# Onsager's bound, improved by the squares of the random-phase approximation: 2 electrons in 5 orbitals of TiO(CH₃)⁺

TiO(CH₃)⁺, linear at the metal. Its heavy atoms lie along y. Bond lengths in Å: Ti–O 1.60. We keep 2 electrons in 5 localized RHF/def2-SVP orbitals, and freeze the other 36. Filled in the mean field: 1 = πx(Ti–O). Empty: 2 = d(Ti), 3 = dxz(Ti), 4 = s(Ti), 5 = πx*(Ti–O).

H = Σ h_pq E_pq + ½ Σ (pq|rs) (E_pq E_rs − δ_qr E_ps), where E_pq = a†_p↑ a_q↑ + a†_p↓ a_q↓. It is defined by these rounded integrals, in units of 10 millihartree, with h_pq = h_qp and (pq|rs) = (qp|rs) = (rs|pq). Any others are zero.
h11 = −138, h22 = −95, h33 = −95, h44 = −78, h55 = −94, h15 = 12, h24 = 1
(11|11) = 60, (11|22) = 36, (11|33) = 36, (11|44) = 29, (11|55) = 46, (22|22) = 64, (22|33) = 61, (22|44) = 34, (22|55) = 53, (33|33) = 64, (33|44) = 34, (33|55) = 53, (44|44) = 27, (44|55) = 33, (55|55) = 57
(12|12) = 1, (13|13) = 1, (14|14) = 1, (15|15) = 13, (23|23) = 1, (24|24) = 2, (25|25) = 2, (34|34) = 2, (35|35) = 2, (45|45) = 1
(11|15) = −12, (22|15) = 12, (33|15) = 12, (44|15) = 3, (55|15) = 5, (55|24) = −1
(12|25) = 1, (13|35) = 1

Proved bounds are rounded outwards, the gaps between them come from the printed numbers, and a number after “at most” is rounded up. Means, estimates and other approximate numbers below are rounded one at a time, so a list of them can miss its exact total in the last digit, and one that shows as zero may just be small. The bounds and gains that are used to compare choices come from unrounded coefficients, so a proof with rounded ones can differ from them. Choices that are combined are tuned again together, so their gains do not simply add.

The aim is to bound the lowest energy E of 2 electrons from below, by writing H as nonnegative operators plus a one-electron operator. Write E12 for E_pq with p = 1 and q = 2, n1 = E11, T12 = E12 + E21 and |A|² = A†A.

## The repulsion as a sum of squares

Measure the densities from their mean-field values: δn1 = n1 − 2, δn2 = n2, δn3 = n3, δn4 = n4 and δn5 = n5. Let X_pq be δn_p for p = q and T_pq for p < q, and W = ½ Σ (pq|rs) X_pq X_rs, summed over p ≤ q and r ≤ s. Then H − W = Σ h_pq E_pq + J − S. Here J is the mean field's Hartree potential less its Hartree energy, and S = ½ Σ (pr|rq) E_pq is the self-interaction:
J = −120 + 120 n1 + 72 n2 + 72 n3 + 58 n4 + 92 n5 − 24 T15
S = 38 n1 + 35 n2 + 35 n3 + 16.5 n4 + 37.5 n5 − 2.5 T15

Completing the square in each X in turn (a Cholesky factorization) writes W as a sum of squares of Hermitian operators, whose weights are all positive: δn1 30, δn2 21, δn3 2.9, δn4 3.1, δn5 3.0, T12 0.50, T13 0.50, T14 0.50, T15 0.30, T23 0.50, T24 0.80, T25 0.50, T34 1.0, T35 0.50, T45 0.50. Dropping W, as Onsager did, leaves
H ≥ −120 − 56 n1 − 58 n2 − 58 n3 − 36.5 n4 − 39.5 n5 − 9.5 T15 + T24
A one-electron operator is least when the lowest eigenvectors of its matrix are filled with two electrons each. Its eigenvalues, rounded down, are −60.34, −58.05, −58, −36.46 and −35.17, so E ≥ −120 − 2·60.34 = −240.68. Here and below, weights and slacks are shown rounded, but the weights' signs and the bounds on the eigenvalues were checked in exact arithmetic.

## A trial state

H is small enough to diagonalize numerically, so we use the ground state and its energy to choose a short trial state, allowing up to seven configurations and 26 determinants in all. For an upper bound, mix these configurations, where |↑000↓⟩ means a†_1↑ a†_5↓ acting on the vacuum, and so on:
φ1 = |20000⟩
φ2 = |00002⟩
φ3 = |↑000↓⟩ − |↓000↑⟩
The determinant |20000⟩ has the energy −2·138 + 60 = −216. By the Slater–Condon rules, the lower triangle of ⟨φi|H + 216|φj⟩ is
φ1: 0
φ2: 13, 85
φ3: 0, 34, 86
Take ψ = 50 φ1 − 9 φ2 + 3 φ3. Then ⟨ψ|H + 216|ψ⟩ = −5877 and ⟨ψ|ψ⟩ = 2599, so E ≤ −216 − 5877/2599 ≤ −218.26.

## Where the slack is

Dropping W treats every X as if it could stay at zero. But in |20000⟩ a transition density T_ia, from an orbital i to an emptier orbital a, has ⟨T_ia²⟩ = n_i − n_a, so the loss should be near ½ Σ (n_i − n_a)(ia|ia) = 1 + 1 + 1 + 13 = 16. The bounds are in fact about 22.42 apart, of which ⟨W⟩ in ψ is 14.39, and 8.02 is the one-electron operator's mean in ψ above its minimum. Rounding accounts for the remaining 0.01.

## Squares that nearly vanish on the ground state

The de-excitation E_ia gives zero on the mean-field state, so a square built around it wastes little. With a little T_ia added, w E_ia + c T_ia = (w + c) E_ia + c E_ai has the form of an annihilation operator of the random-phase approximation. For any C = Σ c_pq X_pq and w > 0,
|w E_ia + C|²/w = w E_ai E_ia + ½ (T_ia C + C T_ia) + C²/w + ½ [E_ai − E_ia, C].
The two middle terms come out of W. The commutator is a one-electron operator, by [E_pq, E_rs] = δ_qr E_ps − δ_ps E_rq. The first term has to be paid for by the gap between the two orbitals' levels, which are the coefficients of n_i and n_a in the bound on H above. The operator E_ai E_ia is at most 2, and vanishes if a is empty or i is full, so for any split w = u + v with u, v ≥ 0,
2u (2 − n_i) + 2v n_a − w E_ai E_ia ≥ 0.
Subtracting this from H raises level i by 2u and lowers level a by 2v. For an estimate take C = c T_ia alone. It uses up the term ½ K T_ia² of W, where K = (ia|ia), when c + c²/w = K/2, and its commutator c (n_a − n_i) then gains c for each electron that i has more than a. The levels meet when 2w + 2c reaches their gap Δ, which gives c = KΔ/(2K + 2Δ).

| excitation i → a | K | Δ | c | w | estimated gain |
| --- | --- | --- | --- | --- | --- |
| 1 → 2 | 1 | −2 | none | none | none |
| 1 → 3 | 1 | −2 | none | none | none |
| 1 → 4 | 1 | 19.5 | 0.5 | 9.3 | 1.0 |
| 1 → 5 | 13 | 16.5 | 3.64 | 4.6 | 7.3 |

Excitations that share an orbital have to share its distance from the Fermi level, so begin with the best set that share none, leaving out any that gains under a tenth as much as the largest. That is 1 → 5 alone, for an estimated gain of 7.3. Once T_ia² is used up, W can stay positive only if its other terms with T_ia go too. So each further X_pq enters C with about (ia|pq)/(1 + 2c/w), less whatever any other squares already take of that coupling. Since all the levels have to fit around one Fermi level, we take w and its split into u and v from a numerical optimization of every coefficient, and then tune them to suit this rule for C.

For 1 → 5 take u = 0 and v = 3.1:
6.2 n5 − 3.1 E51E15 ≥ 0
|3.1 E15 + C15|²/3.1 ≥ 0, with C15 = 3.19 T15 − 3.9 δn1 + 3.9 δn2 + 3.9 δn3 + δn4 + 1.6 δn5
½ [E51 − E15, C15] = −3.19 n1 + 3.19 n5 − 2.75 T15

Subtract all these nonnegative operators from H. An exact Cholesky factorization confirms that what remains of W is still a sum of squares. Its terms in the T_ia² are roughly
0.50 T12² + 0.50 T13² + 0.50 T14² + 0.027 T15²
Dropping it leaves
H ≥ −120 − 52.81 n1 − 58 n2 − 58 n3 − 36.5 n4 − 48.89 n5 − 6.75 T15 + T24
Its eigenvalues, rounded down, are −58.05, −58, −57.88, −43.83 and −36.46, so E ≥ −120 − 2·58.05 = −236.1.

The lower bound is at most 17.84 below the upper bound. Evaluating each nonnegative part in ψ shows where that slack lies.

| part | slack |
| --- | --- |
| the bound on E51E15 | 0.19 |
| the square for 1 → 5 | 4.51 |
| what remains of W | 3.67 |
| the one-electron part | 9.47 |

## What to add next

- A square for another excitation takes its exchange integral out of W, but competes for the same gaps.
- The bound on E_ai E_ia is loose when both electrons have moved from i to a. Squares of pair operators can put that slack to use. A plain square leaves a loss of K − 2c = K²/(K + Δ), which is roughly twice the pair's true correlation energy, so they should win back about half of that.
- Any sum q of the δn is an integer, so q(q + 1) ≥ 0 and q(q − 1) ≥ 0. Subtracting a multiple of the first spends some of W to lower those orbitals' levels, and of the second to raise them, which can leave more room for u and v.
- A leftover term in T_ia lets the one-electron part mix i and a without paying any repulsion. Centring the squares on another density adds that density's potential, which can cancel the term.

With every coefficient optimized numerically, the inequalities used so far would give about −236.09. The table has a selection of candidates. The last column is how much each candidate would add to that, optimized in the same way (computed, not proved).

| candidate | evidence | gain |
| --- | --- | --- |
| a square for 1 → 2 | what remains of W's T12² term is 1.0 in ψ, and level 2 is now 5.2 below level 1 | 0.09 |
| a square for 1 → 3 | what remains of W's T13² term is 1.0 in ψ, and level 3 is now 5.2 below level 1 | 0.00 |
| a square for 1 → 4 | what remains of W's T14² term is 1.0 in ψ, and level 4 is now 16.3 above level 1 | 0.07 |
| pair squares for 1 → 5 | ½ K²/(K + Δ) ≈ 2.86 | 0.00 |
| a downward shift of levels 1 and 5 | now at −52.8 and −48.9 | 0.88 |
| an upward shift of level 2 | now at −58.0 | 0.09 |
| new centres | T15 has the coefficient −6.8, and level 5 is now 3.9 above level 1 | 11.45 |

Go through the best candidates in order of gain, keeping each that still adds enough to those already kept, up to three now and two more in a second and last round. What counts as enough is set afresh in each round, from its best gain and the distance to the upper bound. Take new centres, for a bound of about −224.64.

After that the others would add: a square for 1 → 2, 0.73; a square for 1 → 3, 0.73; a square for 1 → 4, 0.88; pair squares for 1 → 5, 1.40; a downward shift of levels 1 and 5, 0.00; an upward shift of level 2, 0.00.

Take pair squares for 1 → 5 and a square for 1 → 4 as well, for a bound of about −222.36.

## The improved proof

Start again from Onsager's form of H, with new weights and with operators D in place of the C. The weights are found as before, and the D follow the same rule as the C. With that rule and the rounding, the proof can fall short of the optimized bound.

With the pair operator P_p = a_p↓ a_p↑, the bound on E_ai E_ia still holds after subtracting 2u |P_i†|² + 2v |P_a|². Put in their place 2u |P_i† + t P_a†|² + 2v |P_a + t P_i|², which nearly vanish if −t is near the amplitude for moving the pair from i to a. Since 2 (P_a†P_i + P_i†P_a) = T_ia² − 2 E_ai E_ia + n_a − n_i, 2|P_i|² ≤ n_i and 2|P_a†|² ≤ 2 − n_a, that gives
2u (2 − n_i) + 2v n_a + ½ s (T_ia² + n_a − n_i) + u t² (2 − n_a) + v t² n_i − w E_ai E_ia ≥ 0,
where s = 2 (u + v) t and w = u + v + s. We round u t² and v t² up.

For 1 → 5 take u = 0, v = 6.1 and s = 3.2, so that t ≈ 0.26:
−1.18 n1 + 13.8 n5 + 1.6 T15² − 9.3 E51E15 ≥ 0
|9.3 E15 + D15|²/9.3 ≥ 0, with D15 = 3.54 T15 − 6.8 δn1 + 6.8 δn2 + 6.8 δn3 + 1.7 δn4 + 2.8 δn5
½ [E51 − E15, D15] = −3.54 n1 + 3.54 n5 − 4.8 T15

For 1 → 4 take u = 0 and v = 8.9:
17.8 n4 − 8.9 E41E14 ≥ 0
|8.9 E14 + D14|²/8.9 ≥ 0, with D14 = 0.47 T14
½ [E41 − E14, D14] = −0.47 n1 + 0.47 n4

To recentre, replace each X by X − x in the D and in what remains of W, and each E_ia in its square by E_ia − x_ia/2. These squares stay nonnegative, and the commutators don't change. The x are tuned numerically along with the weights, and x_ia tends to have the opposite sign to the leftover coefficient of T_ia:
−0.18 for δn1, 0.16 for δn5, 0.12 for T15
The old squares minus the new ones is linear in the X, and joins the one-electron part. It is Σ (pq|rs) x_pq (X_rs − ½ x_rs) + ½ Σ (w − 2s) x_ia (T_ia − ½ x_ia). That comes to
8.92396 − 4.88 n1 + 3.44 n2 + 3.44 n3 + 0.42 n4 + 1.44 n5 + 4.694 T15 − 0.16 T24

Subtract all these nonnegative operators from H. An exact Cholesky factorization confirms that what remains of W is still a sum of squares. Its terms in the T_ia² are roughly
0.50 T12² + 0.50 T13² + 0.0052 T14² + 0.013 T15²
Dropping it leaves
H ≥ −111.07604 − 55.69 n1 − 54.56 n2 − 54.56 n3 − 54.35 n4 − 55.4 n5 − 0.006 T15 + 0.84 T24
Its eigenvalues, rounded down, are −55.7, −55.4, −55.31, −54.56 and −53.61, so E ≥ −111.07604 − 2·55.7 = −222.47604.

The lower bound is at most 4.22 below the upper bound. Evaluating each nonnegative part in ψ shows where that slack lies.

| part | slack |
| --- | --- |
| the bound on E51E15 | 0.08 |
| the square for 1 → 5 | 1.36 |
| the bound on E41E14 | 0.00 |
| the square for 1 → 4 | 0.05 |
| what remains of W | 2.68 |
| the one-electron part | 0.04 |
| rounding of the total and of the rows above | 0.01 |

## Result

So, rounding outwards, −222.48 ≤ E ≤ −218.26 is proved for this Hamiltonian. The window is 4.22 wide (about 42 millihartree), against the 2.26 by which the upper bound lies below the mean-field determinant. Diagonalizing in floating point gives E ≈ −218.29, which isn't part of the proof.

# The same method for one C–C σ bond and one C–O π bond of malonaldehyde enol with its O1–C2–C3–C4 dihedral at 60°

Malonaldehyde enol (C₃H₄O₂, SMILES O=C/C=C\O, with its heavy atoms numbered from the left), turned about its C2–C3 bond so that the dihedral O1–C2–C3–C4 is 60° (from 180°). Bond lengths in Å: O1–C2 1.21; C2–C3 1.45. We keep 4 electrons in 4 localized RHF/6-31G orbitals, and freeze the other 34. Filled in the mean field: 1 = σ(C2–C3), 2 = π(O1–C2). Empty: 3 = π*(O1–C2), 4 = σ*(C2–C3). The exchange integrals (pq|pq) listed below are rounded up, to keep the repulsion positive.

H = Σ h_pq E_pq + ½ Σ (pq|rs) (E_pq E_rs − δ_qr E_ps), where E_pq = a†_p↑ a_q↑ + a†_p↓ a_q↓. It is defined by these rounded integrals, in units of 10 millihartree, with h_pq = h_qp and (pq|rs) = (qp|rs) = (rs|pq). Any others are zero.
h11 = −227, h22 = −180, h33 = −154, h44 = −118, h14 = −14, h23 = 8
(11|11) = 72, (11|22) = 36, (11|33) = 45, (11|44) = 66, (22|22) = 57, (22|33) = 52, (22|44) = 37, (33|33) = 56, (33|44) = 45, (44|44) = 65
(12|12) = 2, (13|13) = 3, (14|14) = 16, (23|23) = 17, (24|24) = 1, (34|34) = 3
(11|14) = 1, (11|23) = −10, (22|14) = 7, (22|23) = 9, (33|14) = 10, (44|23) = −9
(12|13) = −2, (12|24) = 1, (12|34) = −2, (13|24) = −1, (13|34) = 2, (14|23) = −3, (24|34) = −1

The aim is to bound the lowest energy E of 4 electrons from below, by writing H as nonnegative operators plus a one-electron operator.

## The repulsion as a sum of squares

Measure the densities from their mean-field values: δn1 = n1 − 2, δn2 = n2 − 2, δn3 = n3 and δn4 = n4. Then H − W = Σ h_pq E_pq + J − S.
J = −402 + 216 n1 + 186 n2 + 194 n3 + 206 n4 + 16 T14 − 2 T23
S = 46.5 n1 + 38.5 n2 + 39.5 n3 + 42.5 n4 + 2 T14 + 3 T23

Completing the square in each X in turn (a Cholesky factorization) writes W as a sum of squares of Hermitian operators, whose weights are all positive: δn1 36, δn2 20, δn3 2.8, δn4 2.0, T12 1.0, T13 0.50, T14 5.1, T23 3.3, T24 0.25, T34 0.50. Dropping W, as Onsager did, leaves
H ≥ −402 − 57.5 n1 − 32.5 n2 + 0.5 n3 + 45.5 n4 + 3 T23
Its eigenvalues, rounded down, are −57.5, −32.78, 0.77 and 45.5, so E ≥ −402 − 2·57.5 − 2·32.78 = −582.56.

## A trial state

H is small enough to diagonalize numerically, so we use the ground state and its energy to choose a short trial state, allowing up to seven configurations and 26 determinants in all. For an upper bound, mix these configurations, where |2200⟩ means a†_1↑ a†_1↓ a†_2↑ a†_2↓ acting on the vacuum, and so on:
φ1 = |2200⟩
φ2 = |2020⟩
φ3 = |0202⟩
φ4 = |↑↑↓↓⟩ − 2|↑↓↑↓⟩ + |↑↓↓↑⟩ + |↓↑↑↓⟩ − 2|↓↑↓↑⟩ + |↓↓↑↑⟩
φ5 = |0022⟩
φ6 = |0220⟩
The determinant |2200⟩ has the energy −2·227 − 2·180 + 72 + 57 + 4·36 − 2·2 = −545. By the Slater–Condon rules, the lower triangle of ⟨φi|H + 545|φj⟩ is
φ1: 0
φ2: 17, 85
φ3: 16, 0, 217
φ4: −18, −6, −6, 1944
φ5: 0, 16, 17, −18, 296
φ6: 3, 2, 3, 12, 1, 164
Take ψ = 100 φ1 − 19 φ2 − 7 φ3 + φ4 + φ5 − φ6. Then ⟨ψ|H + 545|ψ⟩ = −47956 and ⟨ψ|ψ⟩ = 10424, so E ≤ −545 − 47956/10424 ≤ −549.60.

## Where the slack is

Dropping W treats every X as if it could stay at zero. But in |2200⟩ a transition density T_ia, from an orbital i to an emptier orbital a, has ⟨T_ia²⟩ = n_i − n_a, so the loss should be near ½ Σ (n_i − n_a)(ia|ia) = 3 + 16 + 17 + 1 = 37. The bounds are in fact about 32.96 apart, of which ⟨W⟩ in ψ is 28.95, and 4.01 is the one-electron operator's mean in ψ above its minimum.

## Squares that nearly vanish on the ground state

| excitation i → a | K | Δ | c | w | estimated gain |
| --- | --- | --- | --- | --- | --- |
| 1 → 3 | 3 | 58 | 1.43 | 27.6 | 2.9 |
| 1 → 4 | 16 | 103 | 6.9 | 44.6 | 13.8 |
| 2 → 3 | 17 | 33 | 5.6 | 10.9 | 11.2 |
| 2 → 4 | 1 | 78 | 0.5 | 38.5 | 1.0 |

Excitations that share an orbital have to share its distance from the Fermi level, so begin with the best set that share none, leaving out any that gains under a tenth as much as the largest. That is 1 → 4 and 2 → 3, for an estimated gain of 25.0. Once T_ia² is used up, W can stay positive only if its other terms with T_ia go too. So each further X_pq enters C with about (ia|pq)/(1 + 2c/w), less whatever any other squares already take of that coupling.

For 1 → 4 take u = 17 and v = 26:
68 − 34 n1 + 52 n4 − 43 E41E14 ≥ 0
|43 E14 + C14|²/43 ≥ 0, with C14 = 6.88 T14 + 0.5 δn1 + 5.6 δn2 + 7.6 δn3 − 0.3 δn4 − 1.67 T23
½ [E41 − E14, C14] = −6.88 n1 + 6.88 n4 + 0.4 T14

For 2 → 3 take u = 5.5 and v = 4.3:
22 − 11 n2 + 8.6 n3 − 9.8 E32E23 ≥ 0
|9.8 E23 + C23|²/9.8 ≥ 0, with C23 = 5.42 T23 − 4.7 δn1 + 4.5 δn2 + 0.3 δn3 − 4.3 δn4 − 0.38 T14
½ [E32 − E23, C23] = −5.42 n2 + 5.42 n3 + 2.1 T23

Subtract all these nonnegative operators from H. An exact Cholesky factorization confirms that what remains of W is still a sum of squares. Its terms in the T_ia² are roughly
1.5 T13² + 0.0045 T14² + 0.018 T23² + 0.50 T24²
Dropping it leaves
H ≥ −492 − 16.62 n1 − 16.08 n2 − 13.52 n3 − 13.38 n4 − 0.4 T14 + 0.9 T23
Its eigenvalues, rounded down, are −16.67, −16.37, −13.34 and −13.24, so E ≥ −492 − 2·16.67 − 2·16.37 = −558.08.

The lower bound is at most 8.48 below the upper bound.

| part | slack |
| --- | --- |
| the bound on E41E14 | 0.44 |
| the square for 1 → 4 | 0.55 |
| the bound on E32E23 | 0.69 |
| the square for 2 → 3 | 1.52 |
| what remains of W | 4.39 |
| the one-electron part | 0.90 |
| rounding of the total and of the rows above | −0.01 |

## What to add next

With every coefficient optimized numerically, the inequalities used so far would give about −557.79. The table has a selection of candidates. The last column is how much each candidate would add to that, optimized in the same way (computed, not proved).

| candidate | evidence | gain |
| --- | --- | --- |
| a square for 1 → 3 | what remains of W's T13² term is 2.8 in ψ, and level 3 is now 3.1 above level 1 | 1.39 |
| a square for 2 → 4 | what remains of W's T24² term is 1.0 in ψ, and level 4 is now 2.7 above level 2 | 1.02 |
| pair squares for 1 → 4 | ½ K²/(K + Δ) ≈ 1.08 | 0.91 |
| pair squares for 2 → 3 | ½ K²/(K + Δ) ≈ 2.89 | 2.23 |
| a downward shift of levels 2 and 3 | now at −16.1 and −13.5 | 0.00 |
| an upward shift of levels 2 and 3 | now at −16.1 and −13.5 | 0.00 |
| new centres | T23 has the coefficient 0.9, and level 3 is now 2.6 above level 2 | 0.84 |

Take pair squares for 2 → 3, a square for 1 → 3 and a square for 2 → 4, for a bound of about −553.04.

After that the others would add: pair squares for 1 → 4, 1.03; a downward shift of levels 2 and 3, 0.00; an upward shift of levels 2 and 3, 0.00; new centres, 0.39.

Take pair squares for 1 → 4 and new centres as well, for a bound of about −551.60.

## The improved proof

Start again from Onsager's form of H, with new weights and with operators D in place of the C.

For 1 → 4 take u = 8.2, v = 24.2 and s = 6.4, so that t ≈ 0.10:
32.96 − 19.36 n1 + 51.52 n4 + 3.2 T14² − 38.8 E41E14 ≥ 0
|38.8 E14 + D14|²/38.8 ≥ 0, with D14 = 4.29 T14 + 0.4 δn1 + 6.1 δn2 + 8.2 δn3 − 0.4 δn4 − 1.65 T23
½ [E41 − E14, D14] = −4.29 n1 + 4.29 n4 + 0.4 T14

For 2 → 3 take u = 5.6, v = 3.9 and s = 4.5, so that t ≈ 0.24:
23.04 − 13.23 n2 + 9.73 n3 + 2.25 T23² − 14 E32E23 ≥ 0
|14 E23 + D23|²/14 ≥ 0, with D23 = 4.64 T23 − 6 δn1 + 5.7 δn2 + 0.4 δn3 − 5.4 δn4 − 0.59 T14
½ [E32 − E23, D23] = −4.64 n2 + 4.64 n3 + 2.65 T23

For 1 → 3 take u = 8.1 and v = 0:
32.4 − 16.2 n1 − 8.1 E31E13 ≥ 0
|8.1 E13 + D13|²/8.1 ≥ 0, with D13 = 1.28 T13 − 1.5 T12 − 0.58 T24 + 1.5 T34
½ [E31 − E13, D13] = −1.28 n1 + 1.28 n3 − 0.75 T14 − 0.75 T23

For 2 → 4 take u = 0 and v = 2.5:
5 n4 − 2.5 E42E24 ≥ 0
|2.5 E24 + D24|²/2.5 ≥ 0, with D24 = 0.39 T24 + 0.6 T12 − 0.18 T13 − 0.6 T34
½ [E42 − E24, D24] = −0.39 n2 + 0.39 n4 + 0.3 T14 + 0.3 T23

To recentre, replace each X by X − x in the D and in what remains of W, and each E_ia in its square by E_ia − x_ia/2. The x are tuned numerically along with the weights, and x_ia tends to have the opposite sign to the leftover coefficient of T_ia:
−0.02 for δn1, −0.12 for δn2, 0.14 for δn3, 0.04 for δn4, −0.02 for T14, 0.02 for T23
The old squares minus the new ones is linear in the X, and joins the one-electron part. It is Σ (pq|rs) x_pq (X_rs − ½ x_rs) + ½ Σ (w − 2s) x_ia (T_ia − ½ x_ia). That comes to
−8.5093 + 2.96 n1 + 1.24 n2 + 2.3 n3 + 2.96 n4 − 0.1 T14 − 0.79 T23

Subtract all these nonnegative operators from H. An exact Cholesky factorization confirms that what remains of W is still a sum of squares. Its terms in the T_ia² are roughly
0.0048 T13² + 0.011 T14² + 0.0020 T23² + 0.0076 T24²
Dropping it leaves
H ≥ −498.9093 − 13.41 n1 − 13 n2 − 12.85 n3 − 12.74 n4 − 0.05 T14 + 0.01 T23
Its eigenvalues, rounded down, are −13.42, −13.01, −12.85 and −12.74, so E ≥ −498.9093 − 2·13.42 − 2·13.01 = −551.7693.

The lower bound is at most 2.17 below the upper bound.

| part | slack |
| --- | --- |
| the bound on E41E14 | 0.09 |
| the square for 1 → 4 | 0.10 |
| the bound on E32E23 | 0.06 |
| the square for 2 → 3 | 0.44 |
| the bound on E31E13 | 0.17 |
| the square for 1 → 3 | 0.45 |
| the bound on E42E24 | 0.05 |
| the square for 2 → 4 | 0.16 |
| what remains of W | 0.58 |
| the one-electron part | 0.06 |
| rounding of the total and of the rows above | 0.01 |

## Result

So, rounding outwards, −551.77 ≤ E ≤ −549.60 is proved for this Hamiltonian. The window is 2.17 wide (about 22 millihartree), against the 4.6 by which the upper bound lies below the mean-field determinant. Diagonalizing in floating point gives E ≈ −549.67, which isn't part of the proof.